Certified bond orders and spin correlations of biphenylene in the Pariser–Parr–Pople model

The molecule is C₁₂H₈, with the SMILES C1=CC=C2C(=C1)C1=CC=CC=C21. Its 12 carbons, numbered in that order, have one π orbital each, and the 14 bonds are 1–2–3–4–5–6, 7–8–9–10–11–12, 1–6, 4–12, 5–7 and 7–12. The Hamiltonian is H = −t Σ hᵢⱼ + U Σ nᵢ↑nᵢ↓ + Σ Vᵢⱼ(nᵢ − 1)(nⱼ − 1), where hᵢⱼ = Σσ (c†ᵢσ cⱼσ + h.c.) hops along a bond. Here t = 2.4 eV and U = 11.26 eV. The geometry is idealized as flat, with bonds of 1.4 Å and regular rings. The last sum has each pair of atoms once. At r Å apart, Vᵢⱼ is Ohno's form U/√(1 + (Ur/14.4)²) rounded to 0.01 eV, which at the shortest distances gives 7.59 eV at 1.40 Å, 6.11 eV at 1.98 Å and 5.25 eV at 2.425 Å.

Consider the lowest state of this finite lattice model with 12 π electrons and total spin S = Sᶻ = 0, or the equal mixture if there are several. We bound its expectation values of 11 local operators X, such as h₁₂, n₁↑n₁↓ and S₁·S₂. A bond's order is ⟨hᵢⱼ⟩/2.

Bounds are rounded outwards (lower ones down, upper ones up). Ratios and percentages come from the printed numbers.

The Hückel levels are ±6.077, ±4.325, ±3.234, ±2.993, ±2.111 and ±1.068 eV, so 12 free electrons close a shell below a gap of 2.136 eV. Atom by atom, the frontier orbitals are (0.30, 0.30, −0.16, −0.37, −0.37, −0.16, 0.37, 0.16, −0.30, −0.30, 0.16, 0.37) at −1.068 eV and (0.30, −0.30, −0.16, 0.37, −0.37, 0.16, −0.37, 0.16, 0.30, −0.30, −0.16, 0.37) at 1.068 eV. A Lanczos vector of spin 0 over 853,776 determinants shows that the lowest singlet has ⟨H⟩ ≤ −29.0038 eV, against −27.2915 eV for the best determinant found, a correlation energy of 1.7123 eV. So that singlet's ⟨X⟩ lies between the least and greatest values over all moments that obey its ceiling on ⟨H⟩, make ⟨A†B⟩ a positive semidefinite matrix, and have ⟨A†Z⟩ = 0 for Z = Σnᵢ − 12 and the total Sᶻ and S⁺. They are also invariant under spin rotations, particle–hole conjugation and the four permutations of the atoms that preserve H. A and B run over 1, cᵢσ, nᵢ, nᵢ↑nᵢ↓, cᵢ↑cᵢ↓ and the spins Sᵢ and the families below, together with adjoints, spin-rotated images and i ↔ j.

level | added | moments | ⟨H⟩ ≥ | room under the ceiling | room/correlation energy | seconds for all X
1 | nᵢ↓cᵢ↑ on the 12 atoms | 126 | −34.9706 | 5.9668 | 348% | 2.0
2 | c†c and cc on all 66 pairs (the D, Q and G conditions); Sᶻᵢcⱼ↑ + S⁻ᵢcⱼ↓ on the 14 bonds | 977 | −29.4418 | 0.4380 | 26% | 110
3 | nᵢcⱼ↑ on the 14 bonds; c†ⱼ↓cᵢ↑cᵢ↓ on the 14 bonds; Sᶻᵢcₖ↑ + S⁻ᵢcₖ↓ on the 18 pairs i, k two bonds apart | 1754 | −29.3674 | 0.3636 | 21% | 220
4 | stationarity conditions, ⟨[H, A†B]⟩ = 0, true of any eigenstate, for A and B of the form cᵢ↑ or nᵢ↓cᵢ↑ | 1778 | −29.3673 | 0.3635 | 21% | 210

Each end of each interval on ⟨X⟩ has its own verified certificate.

X | free electrons | level 1 | level 2 | level 3 | level 4 | symmetry-averaged trial state
h₁₂ | 1.381 | [−0.25, 2.00] | [0.97, 1.61] | [1.008, 1.590] | [1.130, 1.469] | 1.339
h₁₆ | 1.242 | [0.07, 1.94] | [0.88, 1.46] | [0.913, 1.434] | [1.047, 1.315] | 1.195
h₃₄ | 1.366 | [0.22, 1.95] | [1.03, 1.55] | [1.064, 1.528] | [1.169, 1.422] | 1.334
h₄₅ | 1.130 | [−0.45, 1.98] | [0.71, 1.42] | [0.751, 1.391] | [0.873, 1.243] | 1.107
h₄,₁₂ | 0.527 | [−0.63, 1.95] | [0.16, 0.83] | [0.184, 0.788] | [0.290, 0.688] | 0.424
h₁₂ − h₄,₁₂ | 0.854 | [−1.75, 2.26] | [0.35, 1.26] | [0.415, 1.228] | [0.510, 1.073] | 0.915
n₁↑n₁↓ | 0.250 | [0.03, 0.44] | [0.135, 0.244] | [0.143, 0.242] | [0.145, 0.242] | 0.200
n₄↑n₄↓ | 0.250 | [0.04, 0.45] | [0.141, 0.256] | [0.151, 0.252] | [0.152, 0.252] | 0.204
S₁·S₂ | −0.179 | [−0.71, 0.71] | [−0.39, −0.12] | [−0.373, −0.131] | [−0.351, −0.148] | −0.246
S₁·S₅ | 0.000 | [−0.64, 0.64] | [−0.043, 0.091] | [−0.027, 0.085] | [−0.026, 0.085] | 0.039
S₄·S₁₂ | −0.026 | [−0.69, 0.69] | [−0.20, 0.07] | [−0.176, 0.054] | [−0.173, 0.052] | −0.031

Level 2 proves that bond 1–2 has a higher order than 4–12 and that the interaction lowers ⟨n₁↑n₁↓⟩. No level proves that the interaction lowers ⟨S₁·S₂⟩, that the spins on atoms 1 and 5 are ferromagnetically correlated or that the interaction lowers ⟨n₄↑n₄↓⟩, as in the trial state. Subtracting level 4's intervals of h₁₂ and h₄,₁₂ would give [0.442, 1.179], 1.31 times as wide as bounding the difference itself. Stationarity narrows the intervals by 1% for S₁·S₅ up to 49% for h₁₆.

A worse trial state raises the ceiling. At level 3 the interval for h₄,₁₂ then grows like this:

ceiling raised by | room | interval | width/√room
0 | 0.3636 | [0.184, 0.788] | 1.0
0.4 | 0.7636 | [0.065, 0.948] | 1.0
1 | 1.3636 | [−0.061, 1.140] | 1.0
5 | 5.3636 | [−0.556, 1.921] | 1.1

From the first row to the third, the width goes as the room to the power 0.52, near the ½ expected if the least energy at fixed ⟨X⟩ is quadratic in ⟨X⟩.